Closed walks for free fermions on a tree of six sites

Each site has one fermion mode, and the number of particles is free. Enclose the lowest eigenvalue E₀ of
  (a) H = (−c₁†c₂ − c₂†c₃ − c₃†c₄ − c₃†c₅ − c₅†c₆ + h.c.)
  (b) H = (c₁†c₂ − c₂†c₃ − c₃†c₄ − c₃†c₅ + c₅†c₆ + h.c.) − c₁†c₁ + c₂†c₂ + c₃†c₃ − c₄†c₄ + c₅†c₅ − c₆†c₆
  (c) H = (−3c₁†c₂ − 3c₂†c₃ − c₃†c₄ − 3c₃†c₅ − 3c₅†c₆ + h.c.) + c₁†c₁ − c₂†c₂ − c₃†c₃ − c₄†c₄ − c₅†c₅ + c₆†c₆

Bounds, including intermediate ones, are rounded outwards (lower ones down, upper ones up). Percentages come from the rounded numbers as printed.

(a) Let T be the one-particle matrix. Filling its negative levels gives E₀ = (tr T − S)/2, with S = tr |T|. S is bounded through the traces of powers of T, which are sums over closed walks. Here tr T = 0. Applied to each site's unit vector, T, T² and T³ give
  site 1 (and 6, in another order): (0, −1, 0, 0, 0, 0), (1, 0, 1, 0, 0, 0), (0, −2, 0, −1, −1, 0)
  site 2 (and 5): (−1, 0, −1, 0, 0, 0), (0, 2, 0, 1, 1, 0), (−2, 0, −4, 0, 0, −1)
  site 3: (0, −1, 0, −1, −1, 0), (1, 0, 3, 0, 0, 1), (0, −4, 0, −3, −4, 0)
  site 4: (0, 0, −1, 0, 0, 0), (0, 1, 0, 1, 1, 0), (−1, 0, −3, 0, 0, −1)
Their squared norms add up to tr T² = 2 + 2·2 + 3 + 1 = 10, tr T⁴ = 2·2 + 2·6 + 11 + 3 = 30 and tr T⁶ = 2·6 + 2·21 + 41 + 11 = 106. By Hölder's inequality, √((tr T²)³/tr T⁴) ≤ S ≤ √(n tr T²) for n sites. That is √(10³/30) ≤ S ≤ √(6·10), or 5.7735 ≤ S ≤ 7.7460.

By the rows' sums of absolute values, every level has a size x between 0 and 3. Sum over the levels a polynomial that is nonnegative there, and whose only odd power is x:
  (x − 1)²(3 − x)(x + 5) = −x⁴ + 18x² − 32x + 15, so S ≤ (−30 + 18·10 + 15·6)/32 = 15/2 = 7.5
  (x² − 3x + 2)²(x² + 6x + 11) = x⁶ − 12x⁴ + 75x² − 108x + 44, so S ≤ (106 − 12·30 + 75·10 + 44·6)/108 = 190/27 ≤ 7.0371
  x(2x − 3)²(3 − x)(8x² + 48x + 81) = −32x⁶ + 468x⁴ − 2349x² + 2187x, so S ≥ (32·106 − 468·30 + 2349·10)/2187 ≥ 5.8719
Finally, E₀ = −S/2.

Hence −3.5186 ≤ E₀ ≤ −2.9359, a gap of 20% of the upper bound's depth below the spectrum's mean (at 0). Numerically (uncertified) E₀ ≈ −3.4495, so the upper bound has 88% of the slack.

(b) Here tr T = 0. Applied to each site's unit vector, T, T² and T³ give
  site 1 (and 6): (−1, 1, 0, 0, 0, 0), (2, 0, −1, 0, 0, 0), (−2, 3, −1, 1, 1, 0)
  site 2 (and 5): (1, 1, −1, 0, 0, 0), (0, 3, −2, 1, 1, 0), (3, 5, −7, 1, 3, 1)
  site 3: (0, −1, 1, −1, −1, 0), (−1, −2, 4, 0, −2, −1), (−1, −7, 8, −4, −7, −1)
  site 4: (0, 0, −1, −1, 0, 0), (0, 1, 0, 2, 1, 0), (1, 1, −4, −2, 1, 1)
So tr T² = 2·2 + 2·3 + 4 + 2 = 16, tr T⁴ = 2·5 + 2·15 + 26 + 6 = 72 and tr T⁶ = 2·16 + 2·94 + 180 + 24 = 424. By Hölder's inequality, √(16³/72) ≤ S ≤ √(6·16), or 7.5424 ≤ S ≤ 9.7980.

Now x ≤ 4:
  (2x − 3)²(4 − x)(x + 7) = −4x⁴ + 139x² − 363x + 252, so S ≤ (−4·72 + 139·16 + 252·6)/363 = 3448/363 ≤ 9.4987
  (x² − 4x + 3)²(x² + 8x + 19) = x⁶ − 23x⁴ + 235x² − 384x + 171, so S ≤ (424 − 23·72 + 235·16 + 171·6)/384 = 1777/192 ≤ 9.2553
  x(x − 2)²(4 − x)(x² + 8x + 18) = −x⁶ + 26x⁴ − 232x² + 288x, so S ≥ (424 − 26·72 + 232·16)/288 = 283/36 ≥ 7.8611
Finally, E₀ = −S/2.

Hence −4.6277 ≤ E₀ ≤ −3.9305, a gap of 18% of the upper bound's depth below the spectrum's mean (at 0). Numerically E₀ ≈ −4.4347, so the upper bound has 72% of the slack.

(c) Here tr T = −2. Applied to each site's unit vector, T, T² and T³ give
  site 1 (and 6): (1, −3, 0, 0, 0, 0), (10, 0, 9, 0, 0, 0), (10, −57, −9, −9, −27, 0)
  site 2 (and 5): (−3, −1, −3, 0, 0, 0), (0, 19, 6, 3, 9, 0), (−57, −37, −93, −9, −27, −27)
  site 3: (0, −3, −1, −1, −3, 0), (9, 6, 20, 2, 6, 9), (−9, −93, −58, −22, −93, −9)
  site 4: (0, 0, −1, −1, 0, 0), (0, 3, 2, 2, 3, 0), (−9, −9, −22, −4, −9, −9)
So tr T² = 2·10 + 2·19 + 20 + 2 = 80, tr T⁴ = 2·181 + 2·487 + 638 + 26 = 2000 and tr T⁶ = 2·4240 + 2·14806 + 21308 + 824 = 60224. By Hölder's inequality, √(80³/2000) ≤ S ≤ √(6·80), or 16 ≤ S ≤ 21.9090.

Now x ≤ 8:
  (x − 3)²(8 − x)(x + 14) = −x⁴ + 139x² − 726x + 1008, so S ≤ (−2000 + 139·80 + 1008·6)/726 = 2528/121 ≤ 20.8926
  (x² − 8x + 13)²(x² + 16x + 77) = x⁶ − 89x⁴ + 3771x² − 13312x + 13013, so S ≤ (60224 − 89·2000 + 3771·80 + 13013·6)/13312 ≤ 19.6802
Finally, E₀ = (−2 − S)/2.

Hence −10.8401 ≤ E₀ ≤ −9, a gap of 23% of the upper bound's depth below the spectrum's mean (at −1). Numerically E₀ ≈ −10.3863, so the upper bound has 75% of the slack.